Second-order bounds on the double occupancy of H in chloramine

Chloramine, NH₂Cl, has the mirror plane yz, with z pointing from N to Cl and the NH₂ bisector tilted by ω from −z towards +y. It has N–H = 1.02 Å, N–Cl = 1.77 Å, ∠HNH = 105° and ω = 67°. Ĥ is the Coulomb Hamiltonian of 14 electrons (12 more are frozen) in 10 orbitals: 6a′² 7a′² 2a″² 8a′² 9a′² 3a″² 10a′² of Hartree–Fock (RHF) in cc-pVDZ, and the 3 virtual combinations closest to the STO-3G space. Its rounded integrals define a finite-basis problem, not the continuum one. Energies are in Eh, with totals counted from E(RHF) = −515.072 Eh. The Fock levels are 6a′ −1.231 (50% on N), 7a′ −1.011 (65% on Cl), 2a″ −0.690 (56% on N), 8a′ −0.598 (49% on N), 9a′ −0.527 (54% on Cl), 3a″ −0.452 (94% on Cl), 10a′ −0.409 (60% on Cl), 11a′ 0.257 (52% on N), 12a′ 0.559 (59% on H) and 4a″ 0.579 (59% on H). Percentages are uncertified weights of orbitals on sets of like atoms and, below, of vectors in excitations i → a of the RHF determinant (only the largest are listed).

ψ is the lowest of 2528 ¹A′ states (in Cs), and A is the double occupancy of H, n↑n↓ in its atomic 1s orbital, averaged over the 2 such atoms. Operators are projected on these states. Atomic orbitals are the valence STO-3G functions, projected on the active orbitals and Löwdin-orthogonalized. Enclose ⟨A⟩ in ψ with a width quadratic in the error of the trial states φ: configuration interaction truncated by excitation rank. A sharp floor under the second level may be used. Bounds are rounded outwards. Widths are taken from the printed bounds; other table entries, intermediate steps and diagnostics use unrounded values.

As exceptions, shares of the width and ratios quoted in the text come from the printed numbers. The bound s on the sine of φ's angle to ψ is rounded up.

On the ¹A′ states, verified factorizations give A₋ = 0 ≤ A ≤ A₊ = 1. The second ¹A′ level (90% 10a′ → 11a′), rounded down, is β = 0.194. A verified Cholesky factorization of Ĥ − β plus a rank-one term proves that only ψ lies below it (this step needs the whole matrix, and is not timed below). Let E and a be the means in φ, r = (Ĥ − E)φ, σ = ‖r‖ and f = (A − a)φ. By Temple and Eckart, the sine of φ's angle to ψ is at most s = σ/√(σ² + (β − E)²).

For x ⊥ φ, subtracting [Ĥ, |x⟩⟨φ| − |φ⟩⟨x|] from A leaves ⟨A⟩ unchanged since ψ is an eigenstate (the hypervirial theorem). In φ, the mean becomes a′ = a − 2⟨r, x⟩ and the spread ρ = ‖f − Kx‖, where K is Ĥ − E projected off φ. Splitting ψ along and across φ then puts ⟨A⟩ between a′ ∓ 2sρ + s²(A∓ − a′ ∓ 2σ‖x‖), and solving Kx ≈ f removes the term linear in s.

CISDTQ has E = −0.0768 and σ = 0.01154, so s = 0.01154/√(0.01154² + 0.2708²) ≈ 0.0426. It has a = 0.12965, ‖f‖ = 0.2337 and ⟨r, f⟩ = 3.30×10⁻⁵. On f, K has mean 1.5455 and root mean square 1.6266, so the best multiple is x = (1.5455/1.6266²) f = 0.584 f, with ρ = 0.2337×√(1 − (1.5455/1.6266)²) ≈ 0.0729. With x minimizing ρ among m vectors f, Kf, …:
m | ms | ρ | ‖x‖ | a′ | 2sρ | lower | upper
0 | – | 0.234 | 0 | 0.12965 | 0.0199 | 0.109 | 0.152
1 | 18 | 0.0729 | 0.136 | 0.12961 | 0.00620 | 0.123 | 0.138
2 | 31 | 0.0273 | 0.168 | 0.12963 | 0.00233 | 0.1270 | 0.1336
4 | 46 | 0.00864 | 0.180 | 0.12964 | 0.000736 | 0.1286 | 0.1320
8 | 65 | 0.000952 | 0.183 | 0.12963 | 8.11×10⁻⁵ | 0.1293 | 0.1313
16 | 89 | 7.55×10⁻⁵ | 0.183 | 0.12963 | 6.43×10⁻⁶ | 0.1293 | 0.1313
32 | 140 | 1.87×10⁻⁷ | 0.183 | 0.12963 | 1.59×10⁻⁸ | 0.1293 | 0.1313

At m = 8 the bounds are 0.12963 − 8.11×10⁻⁵ − 0.00181×(0.130 + 0.0042) and 0.12963 + 8.11×10⁻⁵ + 0.00181×(0.870 + 0.0042). The two terms in ρ are then 8.1% of the width, against 93% at m = 0. The last x is 34% 2a″ → 4a″, 9.4% 6a′ → 12a′ and 8.4% 8a′ → 12a′, and its largest contributions to a′ − a are −3.0×10⁻⁶ (6a′² 2a″² 8a′² → 11a′² 12a′² 4a″²), −2.2×10⁻⁶ (6a′ 7a′ 2a″² 8a′² → 11a′² 12a′² 4a″²) and −1.8×10⁻⁶ (6a′ 7a′ 2a″² 8a′ 9a′ → 11a′² 12a′² 4a″²).

Diagonalization gives 0.1296, from which these errors are counted. Each row uses the first m within 15% of its best width (before clipping to A's range), and the last column divides its width by 0.0358, the distance from RHF's 0.1654 to the uncertified true 0.1296 (A₋ or A₊ marks a bound no better than that):
φ | dimension | σ | s | error of a | of the last a′ | width at m = 0 | m used | lower | upper | relative width
RHF | 1 | 0.367 | 0.884 | 0.036 | −0.0043 | 1.0 | 2 | A₋ | A₊ | 28
CISD | 136 | 0.0939 | 0.331 | 0.0018 | −3.0×10⁻⁵ | 0.39 | 4 | 0.10 | 0.24 | 3.9
CISDT | 604 | 0.0878 | 0.311 | 0.0023 | −8.8×10⁻⁵ | 0.37 | 4 | 0.10 | 0.23 | 3.6
CISDTQ | 1528 | 0.0115 | 0.0426 | 2.3×10⁻⁵ | −6.6×10⁻⁷ | 0.043 | 8 | 0.1293 | 0.1313 | 0.056
CISDTQ5 | 2268 | 0.00932 | 0.0344 | 3.2×10⁻⁵ | −9.0×10⁻⁷ | 0.034 | 8 | 0.1294 | 0.1308 | 0.039

From CISD to CISDTQ5, s falls 9.6-fold, the plain width 11-fold and the corrected one 100-fold. The RHF value, 0.16545, is first excluded by CISDTQ, and CISDTQ5 proves that correlation in this space lowers ⟨A⟩ by 0.0346 to 0.0361.

Changing N–Cl from 1.77 Å, with new orbitals, CISDTQ5 gives:
N–Cl | RHF | range | s | m | ρ | a′ | lower | upper
1.50 Å | 0.169 | [0, 1] | 0.016 | 16 | 3.4×10⁻⁵ | 0.13091 | 0.13087 | 0.13114
2.10 Å | 0.16 | [0, 1] | 0.079 | 8 | 0.0016 | 0.1285 | 0.1274 | 0.1342
2.40 Å | 0.155 | [0, 1] | 0.16 | 8 | 0.0025 | 0.130 | 0.126 | 0.152
2.80 Å | 0.151 | [0, 1] | 0.33 | 8 | 0.0034 | 0.14 | 0.11 | 0.24